Local-energy lower bounds in the M = 0⁻ sector of charges −3, −1, +4 with masses 3, 1, ∞ in a plane

Particles 1, 2 and 3 have charges −3, −1, +4 and masses 3, 1, ∞, and move in a continuous plane, with 1/r potentials. With ħ = 1,
H = p₁²/6 + p₂²/2 − 12/r₁ − 4/r₂ + 3/r₁₂,
where r₁ and r₂ are measured from particle 3.
The M = 0⁻ sector has angular momentum 0 and odd parity under reflection. It has no s orbitals, so its continuum starts at E∞ = −96, the 2p energy of the pair (1, 3). Bound the bottom E₁ of its spectrum from below without knowing any higher level, with gaps relative to the binding energy B = E∞ − E₁.

Bounds and the final range are rounded outwards (lower ends down, upper ends up). Gaps come from the printed numbers.

Barta's inequality. Every function of the sector is A times a function of r₁, r₂, r₁₂, with A = x₁y₂ − y₁x₂. Take φ = N exp(−S) with N = A, which needn't be normalizable. Writing ψ = φf gives ⟨H⟩ = ∫ |φ|² Σᵢ|∇ᵢf|²/(2mᵢ) + ⟨Hφ/φ⟩, so E₁ is at least the infimum of the local energy Hφ/φ = V + Σᵢ(ΔᵢS − |∇ᵢS|² + 2∇ᵢS·∇ᵢN/N)/(2mᵢ), as the kinetic energy annihilates N. The poles of the potential V cancel if S's slope in each distance is exactly that pair's reduced mass times its attraction, divided by ½ (in a plane) plus the order of N's zero where that pair meets, here 3 × 12/1.5, 1 × 4/1.5 and −0.75 × 3/1.5. That gives S₀ = 24r₁ + (8/3)r₂ − 1.5r₁₂ and, with θᵢ the angle at particle i,
Hφ/φ = −1819/18 + 12 cos θ₁ + 4 cos θ₂.
This is least on a straight line, since a stationary triangle would need all three cosines' coefficients to share a strict sign. With particle 1, 2 or 3 in the middle it is −1963/18, −1675/18 or −1531/18, so E₁ ≥ −1963/18. Dropping the repulsion gives −896/9, which is better. From above, 111 Hylleraas terms give E₁ ≤ −96.2236, which sets the scale B ≈ 0.2236.

Cubic corrections. Take S = S₀ + P/(ℓ² + r₁² + r₂²) with ℓ = 0.1, where the cubic P leaves those slopes unchanged wherever two particles meet. Hφ/φ is concave in P, so the best P solves a convex problem. Its terms were dropped one at a time, always the one least missed on a sample of triangles. The table admits them in the reverse order, and gives the best bound so far:
term added | E₁ ≥ | gap/B
r₂(r₁² − r₁₂²) | −1963/18 | 57
r₂² | −104.42 | 37
r₁³ | −98.17 | 8.7
r₁² | −97.85 | 7.3
r₂³ | −96.99 | 3.4
r₁₂³ | −96.952 | 3.3
[r₁r₂(r₁ + r₂ − r₁₂) + r₁₂(r₁² + r₂²)/2] | −96.529 | 1.4
r₁(r₂² − r₁₂²) | −96.446 | 0.99
r₁₂² | −96.402 | 0.80
r₁₂(r₁² − r₂²) | −96.394 | 0.76
With all the terms, ℓ = 0.3 gives −96.456, ℓ = 0.6 gives −96.939 and ℓ = 2 gives −99.44.

Certificates. Clearing denominators turns Hφ/φ − E into a polynomial of degree 11, and its Bernstein coefficients are checked to be nonnegative on boxes of size and shape that cover all triangles, however large. With P's coefficients rounded, which can cost a little,
P = 0.24r₂² − 1.1r₂(r₁² − r₁₂²) proves E₁ ≥ −104.45;
P = 0.034r₂² − 1.1r₁³ − 0.77r₂(r₁² − r₁₂²) proves E₁ ≥ −98.2;
P = 0.8843r₁² + 0.6637r₂² − 2.069r₁³ − 1.306r₂³ − 0.4483r₁₂³ − 1.304r₂(r₁² − r₁₂²) + 0.4548[r₁r₂(r₁ + r₂ − r₁₂) + r₁₂(r₁² + r₂²)/2] proves E₁ ≥ −96.532. On a few triangles, the local energy of S₀ compares as follows with that for the last P, whose three parts use the unrounded slopes:
r₁, r₂, r₁₂ | Hφ/φ for S₀ | S's three slopes | V | terms linear in S | quadratic term | Hφ/φ
0.03, 0.06, 0.03 | −109.06 | 26.3, 5.69, −1.25 | −366.67 | 505.53 | −136.49 | 2.37
0.03, 0.06, 0.06 | −94.56 | 26.2, 5.89, −1.17 | −416.6667 | 550.6332 | −124.4868 | 9.4797
0.03, 0.15, 0.12 | −109.06 | 24.6, 3.11, −0.576 | −401.67 | 424.48 | −108.48 | −85.67
0.06, 0.03, 0.03 | −93.06 | 27.8, 4.19, −1.41 | −233.33 | 357.07 | −131.45 | −7.71
0.06, 0.3, 0.3 | −95.94 | 24.0, 1.57, −0.276 | −203.33 | 203.46 | −96.38 | −96.25
0.12, 0.15, 0.03 | −109.06 | 24.1, 2.53, −1.27 | −26.67 | 38.41 | −107.88 | −96.14
0.15, 0.06, 0.12 | −91.21 | 23.9, 3.21, −1.47 | −121.667 | 127.665 | −92.127 | −86.129
0.18, 0.24, 0.3 | −90.66 | 22.8, 2.51, −0.824 | −73.33 | 68.50 | −84.66 | −89.49

What holds the cubic bound down at ℓ = 0.1. The dual optimum (uncertified) is a distribution over the triangles where Hφ/φ is least. Each row merges nearby triangles and shows the heaviest:
weight | r₁, r₂, r₁₂
82% | infinitely large, as ≈ 0 : 1.00 : 1.00 (flat)
13% | 0.080, 0.274, 0.305
4% | 0.066, 0.318, 0.252 (flat)
1% | all others

Higher degrees. Take S = S₀ + P/(ℓ² + r₁² + r₂²)ⁿ, with P of degree 2n + 1 and ℓ from a coarse scan:
n | coefficients | ℓ | E₁ ≥ | gap/B | seconds
1 | 10 | 0.1 | −96.394 | 0.76 | 3
2 | 40 | 0.9 | −96.3063 | 0.37 | 30
3 | 98 | 2 | −96.3092 | 0.38 | 100
n = 3 gains nothing. That reflects the search and its choice of ℓ, since at equal ℓ its functions include those of lower n.
So −96.3063 ≤ E₁ ≤ −96.2236. The binding energy lies between 0.2236 and 0.3063.